Lowest level of a polyomino of 18 squares with free and repulsive walls

· · A · B ·
· · C D E ·
· · · F G H
I J K L M ·
N O P · Q ·
· · · · R ·

In the union of these 18 unit squares, a particle has the energy ∫|∇ψ|² + ∮αψ², so that ∂ψ/∂n + αψ = 0 on the boundary. Here α = 1 along the bottom of C, the left of QR and the right of BE; and α = 0 (free, or Neumann) on every other wall. Bound the lowest eigenvalue λ, in the continuum. Also bound s = ∫ψ² over the walls with α = 1, for the normalized ground state.

Bounds are rounded outwards (lower ones down, upper ones up). Gaps and the bounds on s come from the printed numbers.

A constant ψ gives λ ≤ (1×5)/18 = 5/18. Along a straight run of squares, the energy per unit probability is at least the lowest level of an interval with the same length and end coefficients.

direction | runs | length | α at the ends | level ≥
along x | A | 1 | 0, 0 | 0
along x | B, Q, R | 1 | 0, 1 | 0.7401
along x | CDE | 3 | 0, 1 | 0.1579
along x | FGH, NOP | 3 | 0, 0 | 0
along x | IJKLM | 5 | 0, 0 | 0
along y | AC | 2 | 0, 1 | 0.2899
along y | BEGMQR | 6 | 0, 0 | 0
along y | DFL | 3 | 0, 0 | 0
along y | H | 1 | 0, 0 | 0
along y | IN, JO, KP | 2 | 0, 0 | 0

No square's two runs are cheaper than F's, so slicing gives only λ ≥ 0.

From above, try a piecewise bilinear ψ with these corner values:

 ·  ·  4  4  2  2  ·
 ·  ·  4  4  3  2  ·
 ·  ·  2  4  5  4  5
20 19 16 10  7  5  5
20 19 17 13  5  5  ·
20 19 17 17  2  3  ·
 ·  ·  ·  ·  1  2  ·

Summed over A to R, ∫|∇ψ|² = (0 + 4 + 16 + 10 + 30 + 118 + 28 + 4 + 6 + 40 + 178 + 208 + 16 + 6 + 24 + 64 + 40 + 12)/6 = 134 and ∫ψ² = (576 + 184 + 448 + 580 + 456 + 1576 + 1006 + 814 + 13692 + 11362 + 7144 + 2854 + 1096 + 13692 + 11676 + 9244 + 526 + 150)/36 = 2141. The integral of ψ² is 38 where α = 1. So λ ≤ 172/2141 ≤ 0.08034.

Hersch's method gives each shared edge its own number p, and adds p∫ψ² over that edge to the energy on one side and −p∫ψ² on the other, which changes nothing in total. Each square then separates into intervals with these Robin coefficients at their ends (α at walls), and λ is at least the lowest square's level. The table gives each interval's two coefficients and its ground state, with rounded constants and coordinates measured within the square, and adds up the exact levels, each rounded down.

square | x ends: ground state | y ends: ground state | level ≥
A | (0, 0): 1 | (0.064, 0): cos(0.250(1−y)) | 0.0626
B | (0, 1): cos(0.860x) | (−0.557, 0): cosh(0.823(1−y)) | 0.7401 − 0.6775 = 0.0626
C | (0, −0.499): cosh(0.771x) | (1, −0.064): cos(0.811y − 0.89) | −0.5942 + 0.6573 = 0.0631
D | (0.499, 0.228): cos(0.819x − 0.55) | (−0.508, 0): cosh(0.779(1−y)) | 0.6705 − 0.6069 = 0.0636
E | (−0.228, 1): sin(0.656(1−x) + 0.58) | (−0.591, 0.557): cosh(0.606(1−y) + 1.6) | 0.4300 − 0.3673 = 0.0627
F | (0, 0.246): cos(0.477x) | (−0.448, 0.508): sinh(0.405(1−y) + 1.1) | 0.2270 − 0.1644 = 0.0626
G | (−0.246, −0.064): cosh(0.572(1−x) − 0.11) | (−0.083, 0.591): cos(0.625y + 0.13) | −0.3274 + 0.3909 = 0.0635
H | (0.064, 0): cos(0.250(1−x)) | (0, 0): 1 | 0.0626
I | (0, 0.067): cos(0.256x) | (−0.003, 0): cosh(0.0548(1−y)) | 0.0655 − 0.0031 = 0.0624
J | (−0.067, 0.166): cos(0.292x + 0.23) | (−0.022, 0): cosh(0.149(1−y)) | 0.0850 − 0.0222 = 0.0628
K | (−0.166, 0.557): cos(0.513x + 0.31) | (−0.188, 0): cosh(0.448(1−y)) | 0.2635 − 0.2004 = 0.0631
L | (−0.557, 0.531): cosh(0.570(1−x) + 1.7) | (0, 0.448): cos(0.623y) | −0.3246 + 0.3884 = 0.0638
M | (−0.531, 0): cosh(0.800(1−x)) | (0.764, 0.083): cos(0.838y − 0.74) | −0.6397 + 0.7022 = 0.0625
N | (0, 0.061): cos(0.244x) | (0, 0.003): cos(0.0547y) | 0.0597 + 0.0029 = 0.0626
O | (−0.061, 0.11): cos(0.204x + 0.29) | (0, 0.022): cos(0.148y) | 0.0416 + 0.0218 = 0.0634
P | (−0.11, 0): cosh(0.338(1−x)) | (0, 0.188): cos(0.420y) | −0.1142 + 0.1767 = 0.0625
Q | (1, 0): cos(0.860(1−x)) | (0.557, −0.764): cosh(0.823y + 0.82) | 0.7401 − 0.6773 = 0.0628
R | (1, 0): cos(0.860(1−x)) | (0, −0.557): cosh(0.823y) | 0.7401 − 0.6775 = 0.0626

Hence λ ≥ 0.0624, set by I. Subdividing tightens this. Each row below uses the optimal p on its grid for the lower bound, and Rayleigh–Ritz with piecewise biquadratic functions for the upper one. Graded parts grow as 1:3:5:… from both ends.

parts per side | numbers p | functions | lower | upper | gap/upper | time
1 | 21 | 103 | 0.0629 | 0.0715 | 12% | 6 ms
2 equal | 114 | 349 | 0.0663 | 0.0702 | 5.6% | 10 ms
4 graded | 516 | 1273 | 0.0684 | 0.0696 | 1.7% | 40 ms
8 graded | 2184 | 4849 | 0.06916 | 0.06946 | 0.43% | 0.1 s
16 graded | 8976 | 18913 | 0.069365 | 0.069442 | 0.11% | 0.8 s

If α = 1 is changed to β, the old ground state shows that the new level is at most 0.069442 + (β − 1)s.

β | lower | upper | hence
0.5 | 0.058231 | 0.058320 | s ≤ 0.0225
0.9 | 0.06793 | 0.06807 | s ≤ 0.0152
1.1 | 0.07046 | 0.07061 | s ≥ 0.0101
1.5 | 0.07372 | 0.07389 | s ≥ 0.00855

The best biquadratic trial state has s = 0.0126, with 40.2% along the left of QR, 34.7% along the right of BE and 25.1% along the bottom of C.